Conditions for an energy difference from 2-RDM bounds: 8 electrons in 7 orbitals of the molecule C=C[SiH]=CO

The molecule C₃H₆OSi (SMILES C=C[SiH]=CO, with its heavy atoms numbered from the left). Bond lengths in Å: C1–C2 1.33; Si–C4 1.76; C2–H8 1.08. We keep 8 electrons in 7 atom-centred combinations of RHF/6-31G* orbitals, and freeze the other 38. They are 1 = sp(C2→H8), 2 = s(H8), 3 = p(O), 4 = p(C1), 5 = p(C2), 6 = p(Si), 7 = p(C4).

H = Σ h_pq E_pq + ½ Σ (pq|rs)(E_pq E_rs − δ_qr E_ps), where E_pq = a_p†a_q + b_p†b_q, and a and b annihilate up and down electrons. Our bounds are for this finite model, defined by these rounded integrals, with h_pq = h_qp, (pq|rs) = (qp|rs) = (rs|pq) and all others zero. All energies are in millihartree.
h11 = −2479, h22 = −2032, h33 = −2202, h44 = −1709, h55 = −2285, h66 = −1694, h77 = −1922, h12 = −431, h34 = 1, h35 = 1, h36 = 3, h37 = −102, h45 = −122, h46 = 1, h47 = −2, h56 = −69, h67 = −80
(11|11) = 814, (11|22) = 502, (11|33) = 118, (11|44) = 319, (11|55) = 614, (11|66) = 230, (11|77) = 168, (22|22) = 816, (22|33) = 112, (22|44) = 233, (22|55) = 378, (22|66) = 185, (22|77) = 158, (33|33) = 787, (33|44) = 94, (33|55) = 118, (33|66) = 179, (33|77) = 330, (44|44) = 604, (44|55) = 336, (44|66) = 171, (44|77) = 121, (55|55) = 618, (55|66) = 239, (55|77) = 166, (66|66) = 377, (66|77) = 262, (77|77) = 604
(12|12) = 14, (14|14) = 2, (15|15) = 64, (16|16) = 1, (25|25) = 4, (37|37) = 4, (45|45) = 7, (56|56) = 3, (67|67) = 6
(11|12) = −1, (11|35) = −1, (11|36) = 1, (11|37) = −2, (11|45) = −21, (11|46) = 3, (11|47) = −1, (11|56) = −7, (11|57) = 6, (11|67) = −4, (22|12) = 22, (22|37) = −2, (22|45) = −7, (22|46) = 1, (22|57) = 3, (33|34) = −1, (33|36) = 3, (33|37) = −5, (33|46) = −2, (33|47) = 2, (33|56) = −3, (33|57) = 1, (33|67) = −4, (44|12) = −7, (44|34) = −2, (44|36) = 1, (44|37) = −1, (44|45) = −11, (44|46) = 2, (44|47) = 4, (44|67) = −4, (55|12) = −14, (55|35) = −1, (55|36) = 1, (55|37) = −2, (55|45) = −13, (55|46) = 3, (55|47) = −1, (55|56) = −3, (55|57) = 5, (55|67) = −5, (66|12) = −2, (66|36) = 1, (66|37) = −2, (66|45) = −1, (66|46) = −1, (66|47) = −1, (66|56) = −2, (66|57) = −1, (66|67) = −1, (77|12) = 1, (77|36) = −1, (77|37) = −2, (77|45) = −1, (77|46) = −4, (77|47) = 4, (77|56) = −4, (77|57) = 4, (77|67) = −11
(12|45) = 1, (12|56) = 1, (14|15) = −7, (15|16) = −3, (15|17) = 1, (15|24) = 1, (15|25) = 2, (15|26) = 1, (45|56) = 1, (56|67) = −1, (57|67) = −1

Let Δ be the energy of the lowest triplet with 8 electrons less that of the lowest singlet with 8, which is a spin gap within these orbitals. The difference of two lower bounds only estimates Δ. A rigorous window takes each lower bound against the other state's upper bound, so its width is the sum of the two gaps. Which conditions narrow it? The variational 2-RDM (two-electron reduced density matrix) lower bound, or bootstrap, is a semidefinite program. Its unknowns are the one- and two-body moments (expectation values), and it minimizes ⟨H⟩ under conditions that the true state meets. The moments that it finds, the minimizer, need not be those of any state. They can be taken real, and averaged over spin rotations and the changes of orbitals' signs that leave H unchanged. For an open shell, averaging over rotations makes the program smaller but the bound weaker. We start with the sum rules ⟨N⟩ = 8, ⟨E_pq N⟩ = 8⟨E_pq⟩ and ⟨S²⟩ = 0 for the singlet, or ⟨N⟩ = 8, ⟨E_pq N⟩ = 8⟨E_pq⟩ and ⟨S²⟩ = 2 for the triplet, and with ⟨O†O⟩ ≥ 0 for every O that removes two electrons (the P condition), adds two (Q) or moves one (G). At each step we try further conditions, going on to larger ones, up to a limit, if none gains much. We shortlist them by their results, and from that list keep for both states the cheapest that narrows the window at least nine tenths as much as the best. Where a cost differs between the states we give the larger.

For orbital 1, say, α1 = a1†a1, β1 = b1†b1, α1′ = 1 − α1, and S1 is its spin. Numbers are computed in floating point unless they are called proved. Proved bounds are rounded outwards. Unproved energies and gains can be off by 1 in their last digit, as we round them so that they add up. Working uses the printed numbers, an expectation value given without working uses the unrounded moments, and a 0 may be a small number rounded.

The upper bounds come from trial states. Their main configurations are given as the number of electrons in each orbital, with their weights rounded down.
With 8 electrons, the lowest singlet eigenvector is at −10919.167, with 1121111 25.5%, 2021111 11.7%, 0221111 6.7%, 1120211 5.9%, 1122011 5.1%, 1121102 4.7%.
With 8 electrons, the lowest triplet eigenvector is at −10809.017, with 1121111 33.2%, 2021111 15.1%, 0221111 8.9%, 1120211 7.0%, 1122011 6.4%, 2022011 3.4%.
They put Δ at 110.150.

Step 1. P, Q and G leave gaps of 2.777 and 14.873. So the difference of the two lower bounds has an error of −12.096, and the window on Δ has width 17.650.

We look at the singlet. We show a few of the moments, rounded, in units of 10⁻⁴. We mostly pick ones that differ a lot from the trial state's, or that a test below depends on.
moment | meaning | trial state | minimizer
S1·S2 | spin correlation of sp(C2→H8) and s(H8) | −4324 | −4360
S1·S5 | spin correlation of sp(C2→H8) and p(C2) | 157 | 238
S4·S7 | spin correlation of p(C1) and p(C4) | −537 | −691
S5·S6 | spin correlation of p(C2) and p(Si) | −441 | −622
S5·S7 | spin correlation of p(C2) and p(C4) | 239 | 364
E65 | an electron from p(C2) to p(Si) | 2384 | 2508
E51² | a pair from sp(C2→H8) to p(C2) | −70 | −115
Against the trial state, the minimizer changes the terms of H that move no electrons by −4.23. Among the others, it saves most on moving an electron from p(C2) to p(Si) (−2.18).

To find the numbered tests, we scan thousands of simple inequalities at the minimizer, and pick a few that it breaks, favouring short ones with a large estimated gain.

Erdahl's T1 condition is ⟨O†O + OO†⟩ ≥ 0 for any sum O of products of three annihilators. The three-body terms cancel.
(1) This tests the spins and occupations of sp(C2→H8), s(H8) and p(C2) with the T1 operators u = a1a2b5 and v = a1b2a5, writing (u,v) for ⟨u†v + vu†⟩.
(u,u) = ⟨α1α2β5 + α1′α2′β5′⟩ = ⟨1 − α1 − α2 − β5 + α1α2 + α1β5 + α2β5⟩ = 10000 − 5579 − 4420 − 5034 + 0 + 2663 + 2371 = 1
(v,v) = ⟨α1β2α5 + α1′β2′α5′⟩ = ⟨1 − α1 − β2 − α5 + α1β2 + α1α5 + β2α5⟩ = 10000 − 5579 − 4420 − 5034 + 2907 + 2822 + 2371 = 3067
(u,v) = ⟨−a2†b5†b2a5⟩ = −160
For O = 20u + v, (O,O) = 400(1) + 3067 + 40(−160) = −2933, which is impossible. The trial state gives 952. Mixing in 2933/3885 ≈ 75% of the trial state would repair it, so alone it can close at most that much of the gap.

We look at the triplet. The unit is now 10⁻³.
moment | meaning | trial state | minimizer
S1·S2 | spin correlation of sp(C2→H8) and s(H8) | −433 | −452
S2·S7 | spin correlation of s(H8) and p(C4) | 0 | 7
S5·S6 | spin correlation of p(C2) and p(Si) | −150 | −57
S6·S7 | spin correlation of p(Si) and p(C4) | 179 | 8
E76 | an electron from p(Si) to p(C4) | 61 | 259
Against the trial state, the minimizer changes the terms of H that move no electrons by −17.29. Among the others, it saves most on moving an electron from p(Si) to p(C4) (−42.66).

(2) This tests a diagonal element of T1 on sp(C2→H8), s(H8) and p(C4), with u = a1a2b7.
(u,u) = ⟨α1α2β7 + α1′α2′β7′⟩ = ⟨1 − α1 − α2 − β7 + α1α2 + α1β7 + α2β7⟩ = 1000 − 554 − 445 − 541 + 0 + 298 + 238 = −4, which is impossible. The trial state gives 0.4.

(3) X = α1 + α2 + β6 − β1 − β2 takes integer values, so X(X − 1) ≥ 0.
⟨½X(X − 1)⟩ = ⟨β1 + β2 − α1β1 + α1α2 − β1α2 − α1β2 + β1β2 + α1β6 − β1β6 − α2β2 + α2β6 − β2β6⟩ = 554 + 445 − 252 + 0 − 301 − 301 + 0 + 279 − 282 − 143 + 220 − 226 = −7, which is impossible. The trial state gives 1.4. So alone it can close at most 7/8.4 ≈ 83% of the gap.

T2 is like T1, but for products of a creator followed by two annihilators. Braces limit O to some orbitals. Three sets in braces give the orbitals for each of O's three factors. Doublet or quartet limits O to that spin. We can ask that a few orbitals have a positive reduced density matrix, with only the electron numbers and spins that the other orbitals can complete. Its higher moments are new unknowns, shared with any other condition on those orbitals.
A condition's cost is its number of Lagrange multipliers: one for an equation or inequality, and r(r + 1)/2 for each spin block with r rows, which makes 3724 for P, Q and G. Its gain is the rise in the bound when we add it and solve again.
To search for good orbitals for a type of condition, we estimate the gains of many choices for one state, solve with up to three of the most promising, and list the best for that state. Other candidates may just take the orbitals of a numbered test. In all we solve with 13 conditions, and list 9.
condition | cost | singlet's gain | triplet's gain | error | width
(1) alone | 1 | 0.260 | 1.063 | −11.293 | 16.327
(3) alone | 1 | 0.000 | 1.064 | −11.032 | 16.586
(1) with any coefficients | 3 | 0.261 | 1.266 | −11.091 | 16.123
density matrix of {1,2,6} | 105 | 0.024 | 1.455 | −10.665 | 16.171
density matrix of {1,2,7} | 105 | 0.017 | 1.511 | −10.602 | 16.122
(2) for every choice of orbitals | 105 | 0.001 | 2.743 | −9.354 | 14.906
T1 on {4,5,6,7} | 220 | 0.442 | 5.209 | −7.329 | 11.999
quartet T2 on {1,2,4,5} | 300 | 0.777 | 0.242 | −12.631 | 16.631
quartet T2 on {1,4,5,6}†{1,4,5}{2,4,5} | 300 | 0.835 | 0.270 | −12.661 | 16.545
We keep T1 on {4,5,6,7}, and the gaps become 2.335 and 9.664.

Step 2. The triplet has the larger gap. The unit is now 10⁻⁴.
moment | meaning | trial state | minimizer
S1·S2 | spin correlation of sp(C2→H8) and s(H8) | −4330 | −4536
S1·S5 | spin correlation of sp(C2→H8) and p(C2) | 156 | 440
S5·S6 | spin correlation of p(C2) and p(Si) | −1497 | −441
S6·S7 | spin correlation of p(Si) and p(C4) | 1789 | −1173
E76 | an electron from p(Si) to p(C4) | 614 | 4045

The negative eigenvalues of the whole T1 matrix, over spin orbitals, add up to −1704 in those units, with most weight on products of the orbitals 457 (13%), 126 (11%), 124 (10%) and 127 (10%). Those of T2 add up to −5048, led by 7†45 (4%), 6†12 (4%), 4†12 (4%) and 5†12 (3%).

(4) X = α1 + α2 + β6 − 1 takes integer values, so X(X − 1) ≥ 0.
⟨½X(X − 1)⟩ = ⟨1 − α1 − α2 − β6 + α1α2 + α1β6 + α2β6⟩ = 10000 − 5536 − 4458 − 5067 + 0 + 2804 + 2212 = −45, which is impossible. The trial state gives 4.6.

(5) This tests the spins and occupations of sp(C2→H8), s(H8) and p(C2) with the T1 operators u = a1a2b5 and v = b1a2a5.
(u,u) = ⟨α1α2β5 + α1′α2′β5′⟩ = ⟨1 − α1 − α2 − β5 + α1α2 + α1β5 + α2β5⟩ = 10000 − 5536 − 4458 − 5053 + 0 + 2585 + 2447 = −15, which is already impossible
(v,v) = ⟨β1α2α5 + β1′α2′α5′⟩ = ⟨1 − β1 − α2 − α5 + β1α2 + β1α5 + α2α5⟩ = 10000 − 5536 − 4458 − 5053 + 3025 + 2585 + 2188 = 2751
(u,v) = ⟨−a1†b5†b1a5⟩ = 293
For O = 9u − v, (O,O) = 81(−15) + 2751 − 18(293) = −3738, which is impossible. The trial state gives 1396.

We solve with 13 conditions, and list 7.
condition | cost | singlet's gain | triplet's gain | error | width
(4) alone | 1 | 0.022 | 1.320 | −6.031 | 10.657
quartet T2 on {1,2,5} | 45 | 0.521 | 0.522 | −7.328 | 10.956
quartet T1 on {1,2,3,4,5} | 55 | 0.084 | 0.000 | −7.413 | 11.915
density matrix of {1,2,5} | 105 | 1.513 | 3.206 | −5.636 | 7.280
(5) for every choice of orbitals | 210 | 0.009 | 1.994 | −5.344 | 9.996
T1 on {1,2,4,5} | 220 | 1.319 | 4.103 | −4.545 | 6.577
density matrices of {1,2,4}, {1,2,5} and {1,2,6} | 315 | 1.517 | 5.228 | −3.618 | 5.254
We keep the density matrices of {1,2,4}, {1,2,5} and {1,2,6}, and the gaps become 0.818 and 4.436.

Step 3. The triplet has the larger gap.
moment | meaning | trial state | minimizer
S1·S2 | spin correlation of sp(C2→H8) and s(H8) | −4330 | −4373
S1·S7 | spin correlation of sp(C2→H8) and p(C4) | 4 | 80
S5·S6 | spin correlation of p(C2) and p(Si) | −1497 | −608
S6·S7 | spin correlation of p(Si) and p(C4) | 1789 | −719
E76 | an electron from p(Si) to p(C4) | 614 | 3511

(6) X = α1 + α2 − α7 takes integer values, so X(X − 1) ≥ 0.
⟨½X(X − 1)⟩ = ⟨α7 + α1α2 − α1α7 − α2α7⟩ = 5433 + 9 − 3040 − 2422 = −20, which is impossible. The trial state gives 3.8.

(7) This tests the spins and occupations of sp(C2→H8), s(H8) and p(O) with the T1 operators u = a1a2b7, v = a1b2a3 and w = b1a2a3.
(u,u) = ⟨α1α2β7 + α1′α2′β7′⟩ = ⟨1 − α1 − α2 − β7 + α1α2 + α1β7 + α2β7⟩ = 10000 − 5540 − 4457 − 5433 + 9 + 2987 + 2411 = −23, which is already impossible
(v,v) = ⟨α1β2α3 + α1′β2′α3′⟩ = ⟨α3′ + α1β2 − α1α3′ − β2α3′⟩ = 510 + 2924 − 275 − 239 = 2920
(w,w) = ⟨β1α2α3 + β1′α2′α3′⟩ = ⟨α3′ + β1α2 − β1α3′ − α2α3′⟩ = 510 + 2924 − 279 − 225 = 2930
(u,v) = ⟨−a2†b7†b2a3⟩ = −14
(u,w) = ⟨−a1†b7†b1a3⟩ = −7
(v,w) = ⟨−a1†b2†b1a2⟩ = −2915
For O = 4u + v + w, (O,O) = 16(−23) + 2920 + 2930 + 8(−14) + 8(−7) + 2(−2915) = −516, which is impossible. The trial state gives 65.

We solve with 17 conditions, and list 9.
condition | cost | singlet's gain | triplet's gain | error | width
(7) alone | 1 | 0.000 | 0.742 | −2.876 | 4.512
T1 on {1}{2}{3,7} | 13 | 0.000 | 0.922 | −2.696 | 4.332
T2 on {3,7}†{1}{2} | 13 | 0.000 | 0.906 | −2.712 | 4.348
(6) for every choice of orbitals | 105 | 0.000 | 0.508 | −3.110 | 4.746
quartet T1 on {1,2,3,4,5,6} | 210 | 0.074 | 0.037 | −3.655 | 5.143
quartet T2 on {1,2,4,5} | 300 | 0.073 | 0.130 | −3.561 | 5.051
density matrices of {1,2,3}, {1,2,7}, {1,3,4} and {1,3,5} | 420 | 0.000 | 0.938 | −2.680 | 4.316
quartet T2 on {1,2,4,5,6}†{1,4,5}{2,4,5} | 465 | 0.083 | 0.151 | −3.550 | 5.020
T1 on {3,4,5,6,7} | 875 | 0.313 | 1.977 | −1.954 | 2.964
We keep T1 on {3,4,5,6,7}, and the gaps become 0.505 and 2.459.

Step 4. The triplet has the larger gap.
moment | meaning | trial state | minimizer
S1·S2 | spin correlation of sp(C2→H8) and s(H8) | −4330 | −4370
S1·S7 | spin correlation of sp(C2→H8) and p(C4) | 4 | 62
S5·S7 | spin correlation of p(C2) and p(C4) | 36 | 242
S6·S7 | spin correlation of p(Si) and p(C4) | 1789 | 692
E76 | an electron from p(Si) to p(C4) | 614 | 1879

(8) This tests the spins and occupations of sp(C2→H8), s(H8) and p(C4) with the T1 operators u = a1a2b7, v = a1b2a7 and w = b1a2a7.
(u,u) = ⟨α1α2β7 + α1′α2′β7′⟩ = ⟨1 − α1 − α2 − β7 + α1α2 + α1β7 + α2β7⟩ = −23, which is already impossible
(v,v) = ⟨α1β2α7 + α1′β2′α7′⟩ = ⟨1 − α1 − β2 − α7 + α1β2 + α1α7 + β2α7⟩ = 2932
(w,w) = ⟨β1α2α7 + β1′α2′α7′⟩ = ⟨1 − β1 − α2 − α7 + β1α2 + β1α7 + α2α7⟩ = 2913
(u,v) = ⟨−a2†b7†b2a7⟩ = 23
(u,w) = ⟨−a1†b7†b1a7⟩ = 41
(v,w) = ⟨−a1†b2†b1a2⟩ = −2913
For O = 2u − v − w, (O,O) = 4(−23) + 2932 + 2913 − 4(23) − 4(41) + 2(−2913) = −329, which is impossible. The trial state gives 21.8.

(9) X = α1 + α2 + β7 − β1 − β2 takes integer values, so X(X − 1) ≥ 0.
⟨½X(X − 1)⟩ = ⟨β1 + β2 − α1β1 + α1α2 − β1α2 − α1β2 + β1β2 + α1β7 − β1β7 − α2β2 + α2β7 − β2β7⟩ = 5543 + 4454 − 2615 + 8 − 2921 − 2921 + 8 + 2986 − 3027 − 1526 + 2398 − 2420 = −33, which is impossible. The trial state gives 11.7.

We solve with 10 conditions, and list 7.
condition | cost | singlet's gain | triplet's gain | error | width
(8) alone | 1 | 0.000 | 0.875 | −1.079 | 2.089
density matrix of {1,2,7} | 105 | 0.000 | 0.934 | −1.020 | 2.030
(9) for every choice of orbitals | 105 | 0.000 | 0.347 | −1.607 | 2.617
density matrices of {1,2,3}, {1,2,7} and {3,6,7} | 315 | 0.002 | 0.959 | −0.997 | 2.003
quartet T1 | 630 | 0.016 | 0.096 | −1.874 | 2.852
density matrix of {1,2,5,7} | 902 | 0.018 | 1.043 | −0.929 | 1.903
quartet T2 on {1,2,4,5,6} | 1275 | 0.072 | 0.126 | −1.900 | 2.766
We keep the density matrices of {1,2,3}, {1,2,7} and {3,6,7}, and the gaps become 0.503 and 1.500.

T2′ extends T2 by letting each of its two squares add its own single annihilators, on any of the same orbitals, to O.
For comparison, P, Q and G would leave 0.340 and 1.074 with all of T1 at a cost of 6958, or 0.024 and 0.934 with all of T2′ at a cost of 74781.

For the member of the multiplet with Sz = S, which S₊ annihilates, instead of the average over rotations, P, Q and G alone would cost 10675 and leave an energy gap of 1.897 for the triplet.

For the conditions that we kept, the Lagrange multipliers write H as a constant plus terms with nonnegative expectation values (a sum-of-squares certificate, too long to print). Rounding them and the trial states, checking in exact arithmetic and rounding the result outwards proves −10919.671 ≤ E(singlet) ≤ −10919.167 and −10810.517 ≤ E(triplet) ≤ −10809.016.
So 108.650 ≤ Δ ≤ 110.655.